Testing whether energies add for a quartic single well

(a) A particle on the line has H = −d²/dx² + V with V = x⁴/4 + 2x³ + x²/2 + x/2 (ħ²/2m = 1). E₀ is its lowest energy. Let e₁ and e₂ be the corresponding energies with V replaced by V₁ = x⁴/8 + x²/2 and by V₂ = x⁴/8 + 2x³ + x/2. Prove or refute the claim E₀ ≥ e₁ + e₂.
(b) As in (a), with V = x⁴/4 + 2x³ + x²/2 + 4x, V₁ = x⁴/8 + 2x³ and V₂ = x⁴/8 + x²/2 + 4x.
(c) As in (a), with V = x⁴/4 + 2x³ + x²/2 + 9x, V₁ = x⁴/8 + 2x³ and V₂ = x⁴/8 + x²/2 + 9x.

Bounds are rounded outwards (lower ones down, upper ones up). Percentages and bounds on e₁ + e₂ come from the rounded numbers as printed.

(a) Adding the two Hamiltonians counts the kinetic energy twice, so the claim is not automatic. For real W(x), integrating ‖ψ′ + Wψ‖² by parts gives H = A†A + U, with A = d/dx + W and U = V + W′ − W². As A†A ≥ 0, H ≥ inf U, and a number lies under U if the difference can be written with no negative term.

For V₁. Take ψ = φ = e^(−x²/2), so that ψ′/φ = −x. Averaging over the normalized φ², x is Gaussian with mean 0 and variance 1/2, so ⟨x²⟩ = 1/2 and ⟨x⁴⟩ = 3/4. Then
  kinetic = ⟨x²⟩ = 1/2
  potential = ⟨x⁴/8 + x²/2⟩ = 3/32 + 1/4 = 11/32
and e₁ ≤ 1/2 + 11/32 = 27/32 < 0.85.

For V₂. Take ψ = φ = e^(−3(x + 12)²), so that ψ′/φ = −6x − 72. Averaging over the normalized φ², x is Gaussian with mean −12 and variance 1/12, so ⟨x⟩ = −12, ⟨x²⟩ = 1729/12, ⟨x³⟩ = −1731 and ⟨x⁴⟩ = 998785/48. Then
  kinetic = ⟨36x² + 864x + 5184⟩ = 5187 − 10368 + 5184 = 3
  potential = ⟨x⁴/8 + 2x³ + x/2⟩ = 998785/384 − 3462 − 6 = −332927/384
and e₂ ≤ 3 − 332927/384 = −331775/384 < −863.99.

For V. With W = ax², U = (1/4 − a²)x⁴ + 2x³ + x²/2 + (2a + 1/2)x, and inf U is largest near a = −0.00501. For W = −x²/50,
  W′ = −x/25 and W² = x⁴/2500
  U = 156x⁴/625 + 2x³ + x²/2 + 23x/50
  U + 375/4 = 156x⁴/625 + 2x³ + x²/2 + 23x/50 + 375/4 = (x + 35/6)²[(156/625)(x − 95/52)² + 3173/3900] + (x + 5527/900)² + 3521/810000 ≥ 0
so E₀ ≥ −375/4 = −93.75.

So e₁ + e₂ ≤ −863.14 < −93.75 ≤ E₀, and the claim is true here. Numerically (uncertified) e₁ ≈ 0.839, e₂ ≈ −864.001 and E₀ ≈ −89.367, so the sum is off by 19059% of the zero-point energy (4.06).

(b) For V₁. Take ψ = φ = e^(−3(x + 12)²), so that ψ′/φ = −6x − 72. Averaging over the normalized φ², x is Gaussian with mean −12 and variance 1/12, so ⟨x⟩ = −12, ⟨x²⟩ = 1729/12, ⟨x³⟩ = −1731 and ⟨x⁴⟩ = 998785/48. Then
  kinetic = ⟨36x² + 864x + 5184⟩ = 5187 − 10368 + 5184 = 3
  potential = ⟨x⁴/8 + 2x³⟩ = 998785/384 − 3462 = −330623/384
and e₁ ≤ 3 − 330623/384 = −329471/384 < −857.99.

For V₂. Take ψ = φ = e^(−3(x + 3/2)²/4), so that ψ′/φ = −3x/2 − 9/4. Averaging over the normalized φ², x is Gaussian with mean −3/2 and variance 1/3, so ⟨x⟩ = −3/2, ⟨x²⟩ = 31/12 and ⟨x⁴⟩ = 475/48. Then
  kinetic = ⟨9x²/4 + 27x/4 + 81/16⟩ = 93/16 − 81/8 + 81/16 = 3/4
  potential = ⟨x⁴/8 + x²/2 + 4x⟩ = 475/384 + 31/24 − 6 = −1333/384
and e₂ ≤ 3/4 − 1333/384 = −1045/384 < −2.72.

For V. With W = bx² + a, U = (1/4 − b²)x⁴ + 2x³ + (1/2 − 2ab)x² + (2b + 4)x − a², and inf U is largest near a = 10.5 and b = −0.300. For W = 52/5 − 3x²/10,
  W′ = −3x/5 and W² = 9x⁴/100 − 156x²/25 + 2704/25
  U = 4x⁴/25 + 2x³ + 337x²/50 + 17x/5 − 2704/25
  U + 332/3 = 4x⁴/25 + 2x³ + 337x²/50 + 17x/5 + 188/75 = (4/25)(x² + 25x/4 + 5/4)² + (9/100)(x + 5)² + 1/150 ≥ 0
so E₀ ≥ −332/3 > −110.67.

So e₁ + e₂ ≤ −860.71 < −110.67 ≤ E₀, and the claim is true here. Numerically (uncertified) e₁ ≈ −858.006, e₂ ≈ −2.735 and E₀ ≈ −109.854, so the sum is off by 17878% of the zero-point energy (4.20).

(c) For V₁. Take ψ = φ = e^(−3(x + 12)²), so that ψ′/φ = −6x − 72. Averaging over the normalized φ², x is Gaussian with mean −12 and variance 1/12, so ⟨x⟩ = −12, ⟨x²⟩ = 1729/12, ⟨x³⟩ = −1731 and ⟨x⁴⟩ = 998785/48. Then
  kinetic = ⟨36x² + 864x + 5184⟩ = 5187 − 10368 + 5184 = 3
  potential = ⟨x⁴/8 + 2x³⟩ = 998785/384 − 3462 = −330623/384
and e₁ ≤ 3 − 330623/384 = −329471/384 < −857.99.

For V₂. Take ψ = φ = e^(−9(x + 7/3)²/8), so that ψ′/φ = −9x/4 − 21/4. Averaging over the normalized φ², x is Gaussian with mean −7/3 and variance 2/9, so ⟨x⟩ = −7/3, ⟨x²⟩ = 17/3 and ⟨x⁴⟩ = 3001/81. Then
  kinetic = ⟨81x²/16 + 189x/8 + 441/16⟩ = 459/16 − 441/8 + 441/16 = 9/8
  potential = ⟨x⁴/8 + x²/2 + 9x⟩ = 3001/648 + 17/6 − 21 = −8771/648
and e₂ ≤ 9/8 − 8771/648 = −4021/324 < −12.41.

For V. With W = bx² + a, U = (1/4 − b²)x⁴ + 2x³ + (1/2 − 2ab)x² + (2b + 9)x − a², and inf U is largest near a = 11.7 and b = −0.320. For W = 93/8 − 5x²/16,
  W′ = −5x/8 and W² = 25x⁴/256 − 465x²/64 + 8649/64
  U = 39x⁴/256 + 2x³ + 497x²/64 + 67x/8 − 8649/64
  U + 1685/12 = (39/256)(x² + 256x/39 + 18/5)² + (653/6240)(x + 3666/653)² + 166/48975 ≥ 0
so E₀ ≥ −1685/12 > −140.42.

So e₁ + e₂ ≤ −870.40 < −140.42 ≤ E₀, and the claim is true here. Numerically (uncertified) e₁ ≈ −858.006, e₂ ≈ −12.432 and E₀ ≈ −139.729, so the sum is off by 16645% of the zero-point energy (4.39).